Binary alloy on the hcp lattice, with V₁, V₁′, V₃ and V₄′

The infinite hcp lattice consists of the integer points (x, y, z) with x − y ≡ 0 mod 3 for even z and x − y ≡ 1 mod 3 for odd z, with metric R² = x² + xy + y² + 2z². Each site has an occupation n = 0 or 1, and H = Σ V nᵢnⱼ, counting each pair once, with couplings labelled by symmetry class. A solute atom has n = 1, and a host atom n = 0.

class | R² | example | pairs per site
1 | 3 | (0,0,0) to (1,1,0), Δz = 0 | 3
1′ | 3 | (0,0,0) to (1,0,1), Δz = ±1 | 3
3 | 8 | (0,0,0) to (0,0,2) | 1
4′ | 9 | (0,0,0) to (3,0,0), Δz = 0 | 3

Bound the least energy per site E₀ at each concentration θ from 0 to 1/2, for (V₁, V₁′, V₃, V₄′) = (10, 5, 4, −4), (3, 3, 1, −1), (8, −6, 1, −4), (20, 2, 13, 2) and (10, 6, 5, 1).

With spatial averages θ = ⟨n⟩ and P = ⟨nᵢnⱼ⟩, the energy per site is E = 3V₁P₁ + 3V₁′P₁′ + V₃P₃ + 3V₄′P₄′. An inequality that holds in every state of a small cluster can be averaged over all the cluster's symmetry images. That makes it a linear constraint on these moments in any configuration, periodic or not. Below, a, b, c, … are the values on a cluster's sites, in order, and brackets give the classes of their pairs. Coexisting domains of two structures attain the chord between their points (θ, E). Kanamori's method proves a chord to be E₀ by writing E minus the chord as a sum of nonnegative terms.

For (10, 5, 4, −4), E = 30P₁ + 15P₁′ + 4P₃ − 12P₄′. A search of periodic cells suggests these structures, with moments (θ, P₁, P₁′, P₃, P₄′):
I: the pure host; (0, 0, 0, 0, 0); E = 0
II: solute atoms only where 2x − z ≡ 0 mod 6 (6-site cell, space group R32); (1/6, 0, 0, 0, 1/6); E = −2
III: solute atoms only where x + y − z ≡ 0 mod 3 (6-site cell, space group C2/c); (1/3, 0, 1/9, 0, 1/3); E = −7/3
IV: solute atoms only where 3x + 3y − z ≡ 0, 1, 4, 5 mod 9 (18-site cell, space group C2/c); (4/9, 1/9, 5/27, 0, 4/9); E = 7/9
V: solute atoms only where 4x + 3z ≡ 0, 1, 2, 3, 4, 5 mod 12 (12-site cell, space group C2/m); (1/2, 1/6, 1/4, 0, 1/2); E = 11/4

On the pair a (0,0,0), b (3,0,0) [in class 4′], L₁ = ⟨a(1−b)⟩ = θ − P₄′ ≥ 0.
Chord I–II is exact, as E + 12θ = 12L₁ + 30P₁ + 15P₁′ + 4P₃ ≥ 0.
On the 7-site cluster a (0,0,0), b (1,1,0), c (−1,2,0), d (0,3,0), e (1,0,1), f (−1,1,1), g (0,2,1), add these lines, whose means follow the arrows:
  2a − (b + c + e + f + g) → −3θ
  ab + ac + bc + ef + eg + fg → 6P₁
  3dg + ae + af + be + bg + cf + cg → 9P₁′
  −3ad → −3P₄′
  bf + ce − 2ag → 0, in a further class 2, with R² = 6
Over 2⁷ states the least sum is −1, so L₂ = 1 − 3θ + 6P₁ + 9P₁′ − 3P₄′ ≥ 0.
Chord II–III is exact, as E − (−2θ − 5/3) = 7L₁ + (5/3)L₂ + 20P₁ + 4P₃ ≥ 0.
On (0,0,0), (1,1,0), (−1,2,0) [all pairs in class 1], the integer N = a+b+c has ⟨N⟩ = 3θ and ⟨N²⟩ = 3θ + 6P₁, so (N−1)(N−2) ≥ 0 gives L₃ = 1 − 3θ + 3P₁ ≥ 0.
On the sites of L₂, add:
  a − 2(b + c + e + f + g) → −9θ
  ab + ac + bc + ef + eg + fg → 6P₁
  3dg + ae + af + be + bg + cf + cg → 9P₁′
  −3ad → −3P₄′
  bf + ce − 2ag → 0, in class 2
Over 2⁷ states the least sum is −3, so L₄ = 1 − 3θ + 2P₁ + 3P₁′ − P₄′ ≥ 0.
Chord III–IV is exact, as E − (28θ − 35/3) = 7L₁ + (20/3)L₃ + 5L₄ + 4P₃ ≥ 0.
On the triangular bipyramid a (1,0,−1), b (2,−1,0), c (0,0,0), d (1,1,0), e (1,0,1) [bc, bd, cd in class 1; ab, ac, ad, be, ce, de in 1′; ae in 3], N = a+b+c+d+e has ⟨N⟩ = 5θ and ⟨N²⟩ = 5θ + 6P₁ + 12P₁′ + 2P₃, so (N−2)(N−3) ≥ 0 gives L₅ = 3 − 10θ + 3P₁ + 6P₁′ + P₃ ≥ 0.
Chord IV–V is exact, as E − ((71/2)θ − 15) = 12L₁ + (15/2)L₃ + (5/2)L₅ + (3/2)P₃ ≥ 0.

The formation energies E − 37θ are −49/6 (II), −44/3 (III), −47/3 (IV) and −63/4 (V). A linear program at fixed θ also bounds E₀, starting from the range that the one-site moment leaves each term alone (Fréchet's inequalities). The table gives its bound at the θ of II, III, IV and V as larger clusters are admitted, and the worst gap there, relative to the 529/81 by which IV beats a random arrangement with the same θ, which has E = 592/81.

θ | 1/6 | 1/3 | 4/9 | 1/2 | gap
each term alone (Fréchet) | −2 | −4 | −16/3 | −6 | 134%
plus L on ≤ 3 sites | −2 | −4 | −2 | −1 | 57%
plus L on ≤ 5 sites | −2 | −19/6 | 7/9 | 11/4 | 13%
plus L on ≤ 7 sites | −2 | −7/3 | 7/9 | 11/4 | 0

For (3, 3, 1, −1), E = 9P₁ + 9P₁′ + P₃ − 3P₄′. The candidates are:
I: θ = 0, E = 0
II: θ = 1/6, E = −1/2
III: θ = 1/3, E = 0
IV: θ = 4/9, E = 4/3
VI: solute atoms only where 2x − z ≡ 0, 2, 5 mod 6 (6-site cell, space group C2); (1/2, 1/6, 2/9, 1/6, 1/2); E = 13/6

Chord I–II is exact, as E + 3θ = 3L₁ + 9P₁ + 9P₁′ + P₃ ≥ 0.
Chord II–III is exact, as E − (3θ − 1) = L₂ + 3P₁ + P₃ ≥ 0.
Chord III–IV is exact, as E − (12θ − 4) = L₃ + 3L₄ + P₃ ≥ 0.
Chord IV–VI is exact, as E − (15θ − 16/3) = 2L₁ + (4/3)L₃ + L₄ + L₅ ≥ 0.
The formation energies E − 16θ are −19/6 (II), −16/3 (III), −52/9 (IV) and −35/6 (VI). At θ = 1/2 the linear program's bound, with Fréchet's inequalities always kept, drops from 13/6 to 3/2 without L₃, 2 without L₄ and 2 without L₅. No other single L matters there.

For (8, −6, 1, −4), E = 24P₁ − 18P₁′ + P₃ − 12P₄′. The candidates are:
I: θ = 0, E = 0
III: θ = 1/3, E = −6
VII: host atoms only where x + y − z ≡ 0 mod 3 (6-site cell, space group C2/c); (2/3, 1/3, 4/9, 1/3, 2/3); E = −23/3

On the sites of L₂, add:
  4d + 2g + e + f → 8θ
  2(ab + ac + bc) + eg + fg → 8P₁
  −(ae + af + be + cf) − 2(bg + cg) − 4dg → −12P₁′
  −4ad → −4P₄′
  2ag − (bf + ce) → 0, in class 2
Over 2⁷ states the least sum is 0, so L₆ = 2θ + 2P₁ − 3P₁′ − P₄′ ≥ 0.
Chord I–III is exact, as E + 18θ = 6L₁ + 6L₆ + 12P₁ + P₃ ≥ 0.
On the sites of L₅, N = b+c+d−a−e has ⟨N⟩ = θ and ⟨N²⟩ = 5θ + 6P₁ − 12P₁′ + 2P₃, so N(N−1) ≥ 0 gives L₇ = 2θ + 3P₁ − 6P₁′ + P₃ ≥ 0.
Chord III–VII is exact, as E − (−5θ − 13/3) = 8L₁ + (13/3)L₃ + 4L₆ + L₇ ≥ 0.
At θ = 1/3 the linear program's bound drops from −6 to −20/3 without L₆. No other single L matters there.

For (20, 2, 13, 2), E = 60P₁ + 6P₁′ + 13P₃ + 6P₄′. The candidates are:
I: θ = 0, E = 0
VIII: solute atoms only at (0,0,0), (4,0,1), with periods (1,1,2), (1,1,−2), (−4,5,0) (12-site cell, space group P-1); (1/6, 0, 0, 0, 0); E = 0
IX: solute atoms only at (0,0,0), (0,2,1), with periods (1,1,2), (1,1,−2), (−2,4,0) (8-site cell, space group C2/m); (1/4, 0, 1/24, 0, 0); E = 1/4
III: θ = 1/3, E = 8/3
X: solute atoms only where 2x − z ≡ 0, 1 mod 5 (10-site cell, space group C2/c); (2/5, 1/15, 2/15, 0, 4/15); E = 32/5
XI: solute atoms only where 2x + 2y + z ≡ 0, 1 mod 4 (4-site cell, space group C2/m); (1/2, 1/6, 1/4, 0, 1/6); E = 25/2

Chord I–VIII is exact, as E = 60P₁ + 6P₁′ + 13P₃ + 6P₄′ ≥ 0.
On a (2,−1,0), b (0,0,0), c (1,1,0), d (−1,2,0), e (0,−1,1), f (1,0,1), g (−1,1,1), k (2,1,1), l (0,2,1), m (2,−1,2), o (0,0,2), p (1,1,2), r (−1,2,2), add:
  −2(a + m) − 5(b + c + o + p) − 6(g + l) − 8f → −44θ
  8(bc + op) + 6(fg + fl + gl) + 5(ab + ac + mo + mp) + 3(bd + cd + ef + eg + fk + kl + or + pr) → 78P₁
  8(bf + cf + fo + fp) + 3(be + bg + ck + cl + dg + dl + eo + go + gr + kp + lp + lr) + 2(af + fm) → 72P₁′
  8am + 2(bo + cp) → 12P₃
  3(ad + el + gk + mr) → 12P₄′
  3(bl + cg + gp + lo) − 3(ae + ak + em + km) → 0, in class 2
  2(ao + ap + bm + bp + cm + co) − 3(br + cr + do + dp) → 0, in a further class 5, with R² = 11
Over 2¹³ states the least sum is −8, so L₈ = 4 − 22θ + 39P₁ + 36P₁′ + 6P₃ + 6P₄′ ≥ 0.
Chord VIII–IX is not proved: E − (3θ − 6/11) = (3/22)L₈ + (1203/22)P₁ + (12/11)P₁′ + (134/11)P₃ + (57/11)P₄′ ≥ 0 falls 1/22 short, at moments (2/11, 0, 0, 0, 0) for which no structure was found.
On the rhombus a (2,−1,0), b (0,0,0), c (3,0,0), d (1,1,0) [ab, ac, ad, bd, cd in 1; bc in 4′], N = a+b+c+d has ⟨N⟩ = 4θ and ⟨N²⟩ = 4θ + 10P₁ + 2P₄′, so (N−1)(N−2) ≥ 0 gives L₉ = 1 − 4θ + 5P₁ + P₄′ ≥ 0.
On the sites of L₅, N = a+b+c+d+e has ⟨N⟩ = 5θ and ⟨N²⟩ = 5θ + 6P₁ + 12P₁′ + 2P₃, so (N−1)(N−2) ≥ 0 gives L₁₀ = 1 − 5θ + 3P₁ + 6P₁′ + P₃ ≥ 0.
Chord IX–III is exact, as E − (29θ − 7) = 6L₉ + L₁₀ + 27P₁ + 12P₃ ≥ 0.
Chord III–X is exact, as E − (56θ − 16) = 9L₃ + 6L₉ + L₁₀ + 12P₃ ≥ 0.
Chord X–XI is exact, as E − (61θ − 18) = 9L₃ + L₅ + 6L₉ + 12P₃ ≥ 0.
The formation energies E − 85θ are −85/6 (VIII), −21 (IX), −77/3 (III), −138/5 (X) and −30 (XI). At θ = 1/2 the linear program's bound drops from 25/2 to 12 without L₅ and 23/2 without L₉. No other single L matters there.

For (10, 6, 5, 1), E = 30P₁ + 18P₁′ + 5P₃ + 3P₄′. The candidates are:
I: θ = 0, E = 0
VIII: θ = 1/6, E = 0
XII: solute atoms only where 2x − z ≡ 0 mod 5 (10-site cell, space group C2/c); (1/5, 0, 0, 0, 1/15); E = 1/5
IX: θ = 1/4, E = 3/4
III: θ = 1/3, E = 3
X: θ = 2/5, E = 26/5
XI: θ = 1/2, E = 10

Chord I–VIII is exact, as E = 30P₁ + 18P₁′ + 5P₃ + 3P₄′ ≥ 0.
Chord VIII–XII is not proved: E − (6θ − 12/11) = (3/11)L₈ + (213/11)P₁ + (90/11)P₁′ + (37/11)P₃ + (15/11)P₄′ ≥ 0 falls 1/11 short, at moments (2/11, 0, 0, 0, 0) for which no structure was found.
Chord XII–IX is exact, as E − (11θ − 2) = (1/2)L₈ + (21/2)P₁ + 2P₃ ≥ 0.
Chord IX–III is exact, as E − (27θ − 6) = 3L₉ + 3L₁₀ + 6P₁ + 2P₃ ≥ 0.
Chord III–X is exact, as E − (33θ − 8) = 2L₃ + 3L₉ + 3L₁₀ + 2P₃ ≥ 0.
Chord X–XI is exact, as E − (48θ − 14) = 2L₃ + 3L₅ + 3L₉ + 2P₃ ≥ 0.
The formation energies E − 56θ are −28/3 (VIII), −11 (XII), −53/4 (IX), −47/3 (III), −86/5 (X) and −18 (XI). At θ = 1/2 the linear program's bound drops from 10 to 17/2 without L₅ and 19/2 without L₉. No other single L matters there.

The searches whose results were kept took 0.7 s, with candidate clusters and inequalities already listed.